Ising model on the centred rectangular lattice, with J₁, J₂ and Y

The infinite centred rectangular lattice consists of the integer points (x, y) with x + y even, with metric R² = x² + 2y². Each site has a spin σ = ±1, and H = Σ J σᵢσⱼ + Σ Y σᵢσⱼσₖσₗ, counting each pair once, with couplings labelled by symmetry class. Y acts on every image of the parallelogram (0,0), (2,0), (−1,1), (1,1) (2 per site).

class | R² | example | pairs per site
1 | 3 | (0,0) to (1,1) | 2
2 | 4 | (0,0) to (2,0) | 1

Bound the ground-state energy per site, E₀, for (J₁, J₂, Y) = (2, 1, 1), (−3, 2, 1) and (3, −1, 1).

With spatial averages C = ⟨σᵢσⱼ⟩ and U = ⟨σᵢσⱼσₖσₗ⟩, the energy per site is E = 2J₁C₁ + J₂C₂ + 2YU. An inequality that holds in every state of a small cluster can be averaged over all the cluster's symmetry images. That makes it a linear constraint on these moments in any configuration, periodic or not. Below, a, b, c, … are the values on a cluster's sites, in order, and brackets give the classes of their pairs. Each step adds a constraint that the last optimum violates, and minimizes E again. The steps were picked from a wider search, with the final certificate known.

For (2, 1, 1), E = 4C₁ + C₂ + 2U. Term by term, E ≥ −7 at the moments (C₁, C₂, U) = (−1, −1, −1).
On the triangle a (0,0), b (2,0), c (1,1) [ac, bc in class 1; ab in 2], ⟨(a+b+c)²⟩ = 3 + 4C₁ + 2C₂ ≥ 1, as the sum is odd, so L₁ = 1 + 2C₁ + C₂ ≥ 0. It was −2 at the last optimum; now linear programming gives E ≥ −5 at (−1, 1, −1).
On the parallelogram a (0,0), b (2,0), c (−1,1), d (1,1), add these lines, whose means follow the arrows:
  ac + bd → 2C₁
  abcd → U
Over 2⁴ states the least sum is −1, so L₂ = 1 + 2C₁ + U ≥ 0. It was −2; now E ≥ −3 at (0, −1, −1).
On the sites of L₂, add:
  ab + cd → 2C₂
  abcd → U
Over 2⁴ states the least sum is −1, so L₃ = 1 + 2C₂ + U ≥ 0. It was −2; now E ≥ −7/3 at (−1/3, −1/3, −1/3).
The certificate is E + 7/3 = (1/3)L₁ + (5/3)L₂ + (1/3)L₃, in which no term is negative. From above, a search of periodic cells suggests σ = −1 only where x ≡ 0 mod 3 (3-site cell). Per cell 4 of 6 and 2 of 3 pairs are antiparallel, which matches the optimum, so E₀ = −7/3.
Relative to the ordering energy (a uniformly random configuration’s energy minus this one’s), 7/3, the gap went 200%, 114%, 29%, 0, and dropping one constraint reopens it to 29% (L₁), 114% (L₂) or 29% (L₃). For general couplings the multipliers are (2J₁ + J₂ − 4Y)/3 on L₁, (J₁ − J₂ + 4Y)/3 on L₂ and (J₂ + 2Y − J₁)/3 on L₃. Varying Y alone, the proof holds for 1/2 ≤ Y ≤ 5/4. Below 1/2 the structure is beaten by σ = −1 only where x ≡ 0 mod 2 (2-site cell), with moments (−1, 1, 1).

For (−3, 2, 1), E = −6C₁ + 2C₂ + 2U. With L₁ to L₃, E ≥ −8 at (1, 0, −1).
On the sites of L₁, (a+b−c)² ≥ 1 gives L₄ = 1 − 2C₁ + C₂ ≥ 0. It was −1; now E ≥ −6 at (1, 1, −1).
On the sites of L₂, add:
  −(ac + bd) → −2C₁
  abcd → U
Over 2⁴ states the least sum is −1, so L₅ = 1 − 2C₁ + U ≥ 0. It was −2; now E ≥ −10/3 at (1/3, −1/3, −1/3).
The certificate is E + 10/3 = (1/3)L₃ + (4/3)L₄ + (5/3)L₅. Take σ = −1 only where x ≡ 0, 1, 2 mod 6 (6-site cell). Per cell 4 of 12 and 4 of 6 pairs are antiparallel, which matches the optimum, so E₀ = −10/3.
Relative to the ordering energy, 10/3, the gap went 140%, 80%, 0, and dropping one constraint reopens it to 20% (L₃), 80% (L₄) or 80% (L₅). As U = −1/3 + (1/3)L₃ − (2/3)L₄ + (2/3)L₅, any configuration within ε of E₀ has −1/3 − (1/2)ε ≤ U ≤ −1/3 + ε.

For (3, −1, 1), E = 6C₁ − C₂ + 2U. With L₁ to L₅, E ≥ −5 at (−1, 1, 1).
The certificate is E + 5 = 2L₂ + 2(1 + C₁) + (1 − C₂). Take σ = −1 only where x ≡ 0 mod 2 (2-site cell). Per cell 4 of 4 and 0 of 2 pairs are antiparallel, which matches the optimum, so E₀ = −5.
Relative to the ordering energy, 5, dropping one constraint reopens the gap to 80% (L₂). The simpler choice of σ = +1 everywhere has moments (1, 1, 1), so the certificate's nonzero terms are L₂ = 4 and 1 + C₁ = 2, and it lies 2·4 + 2·2 = 12 above the lower bound.

The searches whose results were kept took 0.02 s, with candidate clusters and inequalities already listed.